Ground-state bootstrap of a soft mode with three components

On the whole of ℝ³, with ħ = 1, H = ½(p_x² + p_y² + p_z²) + V and
  V = 3(x² + y² + z²) − 0.5(x² + y² + z²)² − 3(x²y² + x²z² + y²z²) + 0.25(x² + y² + z²)³ − 0.5(xy + yz + xz).
Bound the ground energy E₀ on both sides.

Bounds, including derived ones, are rounded outwards (lower ones down, upper ones up). Widths, growth factors and percentages come from the printed numbers, and keep two significant digits.

Expanded, V = 0.25x⁶ + 0.75x⁴y² + 0.75x⁴z² + 0.75x²y⁴ + 1.5x²y²z² + 0.75x²z⁴ + 0.25y⁶ + 0.75y⁴z² + 0.75y²z⁴ + 0.25z⁶ − 0.5x⁴ − 4x²y² − 4x²z² − 0.5y⁴ − 4y²z² − 0.5z⁴ + 3x² − 0.5xy − 0.5xz + 3y² − 0.5yz + 3z². The ground state is invariant under (x, y, z) → (−x, −y, −z), (y, z) → (z, y) and (x, y) → (y, x). The partial derivatives of V are
  V_x = 1.5x⁵ + 3x³y² + 3x³z² + 1.5xy⁴ + 3xy²z² + 1.5xz⁴ − 2x³ − 8xy² − 8xz² + 6x − 0.5y − 0.5z
  V_y = 1.5x⁴y + 3x²y³ + 3x²yz² + 1.5y⁵ + 3y³z² + 1.5yz⁴ − 8x²y − 2y³ − 8yz² − 0.5x + 6y − 0.5z
  V_z = 1.5x⁴z + 3x²y²z + 3x²z³ + 1.5y⁴z + 3y²z³ + 1.5z⁵ − 8x²z − 8y²z − 2z³ − 0.5x − 0.5y + 6z
Stationarity, ⟨[H, O]⟩ = 0, gives
  O = xp_x: ⟨p_x²⟩ = 1.5⟨x⁶⟩ + 3⟨x⁴y²⟩ + 3⟨x⁴z²⟩ + 1.5⟨x²y⁴⟩ + 3⟨x²y²z²⟩ + 1.5⟨x²z⁴⟩ − 2⟨x⁴⟩ − 8⟨x²y²⟩ − 8⟨x²z²⟩ + 6⟨x²⟩ − 0.5⟨xy⟩ − 0.5⟨xz⟩
So E₀ = ⟨ε⟩, with ε = x⁶ + 3x⁴y² + 3x⁴z² + 3x²y⁴ + 6x²y²z² + 3x²z⁴ + y⁶ + 3y⁴z² + 3y²z⁴ + z⁶ − 1.5x⁴ − 12x²y² − 12x²z² − 1.5y⁴ − 12y²z² − 1.5z⁴ + 6x² − xy − xz + 6y² − yz + 6z².

Every state has ⟨O†O⟩ ≥ 0, and the ground state also has ⟨O†[H, O]⟩ ≥ 0, as O cannot lower its energy.

Give weight 1 to x, y and z and weight 3 to each momentum. Both conditions, for all O up to a total weight, and stationarity, for products of two such O, form a semidefinite program in the moments. Its least and greatest ⟨H⟩ bound E₀, and its duals are checked exactly. The width between the bounds is relative to the zero-point energy, E₀ − min V ≈ 3.07.

constraints | free moments | lower | upper | width | seconds
⟨V⟩ with position moments only | 13 | −0.0001 | none | — | 0.04
weight 3, without ⟨O†[H, O]⟩ ≥ 0 | 13 | 2.78 | none | — | 0.07
weight 3 (23 operators) | 17 | 2.78 | 5.20 | 0.79 | 0.1
weight 4 (47 operators) | 38 | 2.975 | 3.63 | 0.21 | 0.5
weight 5 (86 operators) | 67 | 3.0676 | 3.117 | 0.016 | 2
weight 6 (150 operators) | 107 | 3.07045 | 3.0754 | 0.0016 | 10
weight 7 (249 operators) | 170 | 3.0707636 | 3.07088 | 3.8×10⁻⁵ | 55

Trial states give E₀ ≤ 3.109 (Hartree product) and E₀ ≤ 3.0707664 (24 oscillator states a variable). The bootstrap's upper bound passes the first at weight 6.

With constraints left out at weight 5, each bound's distance from the opposite end of the best interval, [3.0707636, 3.0707664], grows by the factor in brackets:

restriction | lower | upper
no O above weight 3 mixes variables | 2.95 (×38) | 4.33 (×27)
no O above weight 3 mixes three variables | 3.0656 (×1.6) | 3.136 (×1.4)
⟨O†O⟩ only without momenta | 1.27 (×570) | 4.44 (×30)
⟨O†[H, O]⟩ ≥ 0 only to weight 4, stationarity kept | 3.055 (×5.0) | 3.34 (×5.8)
⟨O†O⟩ only to weight 4 | 2.976 (×30) | 3.58 (×11)

The same constraints bound other means. The further columns are uncertified.

mean of | certified at weight 5 | a loose optimum at weight 3, without ⟨O†[H, O]⟩ ≥ 0 | Hartree product state
x² | [0.272, 0.288] | 0.40 | 0.27
xy | [0.025, 0.038] | 0.069 | 0 within 10⁻⁴
x⁴ | [0.207, 0.228] | 0.40 | 0.20
p_x² | [0.935, 0.964] | 0.76 | 0.95

The covariance of x and y is in [0.025, 0.038], so they are correlated. The variance of x is at least 0.272, so the dipole sum rule makes its polarizability at least 4 × 0.272² ≥ 0.295. A Gaussian with variances 0.26, 0.26 and 0.26 gives E₀ ≤ 3.1283, above the best upper bound by 1.9% of the zero-point energy.